Building a superpotential for a sum of inverse powers in two dimensions, one function at a time

In the continuum in two dimensions, H = −∇² + V(r) (ħ = 1, mass ½), with V(r) = −4/√r + 2/r. Bound the lowest level E with m = 0 and with |m| = 2 by factorizing H. Errors are relative to the binding energy.

Bounds are rounded outwards (lower ones down, upper ones up). Errors come from the printed numbers, unless stated otherwise.

For m = 0 and any φ(r), let A = d/dr − 1/(2r) + φ. On reduced radial functions H = A†A + L, where L = V + φ′ + φ/r − φ², so E ≥ inf L (Barta), as A†A ≥ 0. If the solution of Au = 0 has a finite norm and energy, it gives the upper bound ⟨L⟩. Maximizing inf L is a convex problem. Of 27 candidate terms, each step adds the one that does best and can be rounded and proved in interval arithmetic, with near ties going to the shorter formula. A few of the others, picked by rank, are compared with it, using unrounded and uncertified optima. The tables give each step's bounds, L at a few radii, and the time to round and prove the lower bound. Errors are measured from the middle of the node count's interval.

1. Alone, r/(25 + r²) leaves an error of 5.7%. Using r e^(−0.04r²) instead would make it 1.1 times as large, and using r e^(−0.2r) instead would make it 1.2 times as large. With φ = 5.7r/(25 + r²), L = 2/r − 4/√r + 11.4/(25 + r²) − 43.89r²/(25 + r²)² ≥ −1.65, tightest at r ≈ 3.2. Here u = √r (25 + r²)^(−2.85).
2. Adding 1/(0.5 + r) removes 43% of the error. That gain would be 96% as large with e^(−2r), 44% with a constant and 5.3% with 1/√r. With φ = 6.2r/(25 + r²) − 0.29/(0.5 + r), L = 2/r − 4/√r − 0.29/(r(0.5 + r)) + 0.2059/(0.5 + r)² + 12.4/(25 + r²) + 3.596r/((0.5 + r)(25 + r²)) − 50.84r²/(25 + r²)² ≥ −1.612, tightest at r ≈ 0.88 and 3.9. Here u = √r (0.5 + r)^(0.29) (25 + r²)^(−3.1).
3. Adding a constant removes 79% of the error. That gain would be 99% as large with r/√(0.25 + r²), 83% with r e^(−0.2r) and 29% with 1/√r. With φ = 2.3r/(25 + r²) − 0.87/(0.5 + r) + 0.456, L = 2.456/r − 4/√r − 0.207936 − 0.87/(r(0.5 + r)) + 0.79344/(0.5 + r) + 0.1131/(0.5 + r)² + 4.6/(25 + r²) − 2.0976r/(25 + r²) + 4.002r/((0.5 + r)(25 + r²)) − 9.89r²/(25 + r²)² ≥ −1.572, tightest at r ≈ 2.8.
4. Adding 1/(5 + r) removes 75% of the error. That gain would be 98% as large with e^(−0.1r). With φ = 0.1r/(25 + r²) − 0.864/(0.5 + r) + 24/23 − 3.024/(5 + r), φ′ = −0.1(5 + r)(r − 5)/(25 + r²)² + 3.456/(1 + 2r)² + 3.024/(5 + r)² and L ≥ −1.5642, tightest at r ≈ 1.8 and 4.6.

A validated node count gives −1.561539 < E < −1.561538.
step | lower | error | upper | error | L(0.3) | L(1.2) | L(2.3) | L(3.9) | L(7) | time
1 | −1.65 | 5.7% | −1.506 | 3.6% | −0.188 | −1.644 | −1.645 | −1.642 | −1.465 | 20 ms
2 | −1.612 | 3.2% | −1.5538 | 0.50% | −0.982 | −1.595 | −1.573 | −1.610 | −1.470 | 40 ms
3 | −1.572 | 0.67% | −1.5604 | 0.073% | −1.564 | −1.568 | −1.571 | −1.562 | −1.452 | 60 ms
4 | −1.5642 | 0.17% | −1.56143 | 0.0069% | −1.5614 | −1.5632 | −1.5639 | −1.5640 | −1.5625 | 0.1 s

Refitting without one term multiplies the final unrounded error by 1.2 (r/(25 + r²)), 28 (1/(0.5 + r)), 6.7 (a constant) and 4.1 (1/(5 + r)). At step 3 the dual optimum (uncertified), the lowest-energy distribution that these terms can't rule out, puts probabilities 0.14 and 0.86 at r ≈ 0.56 and 2.7. Its ⟨r⟩ ≈ 2.40 and ⟨V⟩ ≈ −1.70 compare with the true 2.53 and −1.70.

For |m| = 2, L = V + φ′ + 5φ/r − φ².

1. Alone, r/√(4 + r²) leaves an error of 2.4%. Using a constant instead would make it 1.5 times as large, and using r e^(−0.1r) instead would make it 1.6 times as large. With φ = 0.5r/√(4 + r²), L = 2/r − 4/√r + 3/√(4 + r²) − 0.25r²/(4 + r²) − 0.5r²/(4 + r²)^(3/2) ≥ −1.128, tightest at r ≈ 5.0. Here u = r^(5/2) exp(−0.5√(4 + r²)).
2. Adding r/√(100 + r²) removes 96% of the error. That gain would be 98% as large with r e^(−0.05r). With φ = 0.3r/√(4 + r²) + 0.4196r/√(100 + r²), L = 2/r − 4/√r + 1.8/√(4 + r²) + 2.5176/√(100 + r²) − 0.09r²/(4 + r²) − 0.25176r²/√(400 + 104r² + r⁴) − 0.17606416r²/(100 + r²) − 0.3r²/(4 + r²)^(3/2) − 0.4196r²/(100 + r²)^(3/2) ≥ −1.1028, tightest at r ≈ 4.1 and 9.4. Here u = r^(5/2) exp(−0.4196√(100 + r²) − 0.3√(4 + r²)).
3. Adding r e^(−0.04r²) removes 79% of the error. That gain would be 93% as large with r/(4 + r²). With φ = 0.253r/√(4 + r²) + 0.4829r/√(100 + r²) + 0.00766r e^(−0.04r²), φ′ = 1.012/(4 + r²)^(3/2) + 48.29/(100 + r²)^(3/2) + 0.0003064(25 − 2r²)e^(−0.04r²) and L ≥ −1.10188, tightest at r ≈ 3.3 and 5.4.

A validated node count gives −1.10163979 < E < −1.10163978.
step | lower | error | upper | error | L(2) | L(3.8) | L(5.7) | L(8.1) | L(10) | time
1 | −1.128 | 2.4% | −1.0983 | 0.30% | −0.981 | −1.114 | −1.124 | −1.091 | −1.058 | 30 ms
2 | −1.1028 | 0.11% | −1.1016299 | 0.00090% | −1.0865 | −1.1026 | −1.1019 | −1.1024 | −1.1026 | 70 ms
3 | −1.10188 | 0.022% | −1.1016386 | 0.00011% | −1.09926 | −1.10184 | −1.10187 | −1.10148 | −1.10161 | 0.1 s

At step 3 the dual optimum (uncertified), the lowest-energy distribution that these terms can't rule out, puts probabilities 0.19, 0.65 and 0.16 at r ≈ 3.28, 5.44 and 11.6. Its ⟨r⟩ ≈ 6.02 and ⟨V⟩ ≈ −1.34 compare with the true 5.92 and −1.34.

These factorizations alone put the excitation energy between 0.4595 and 0.4626.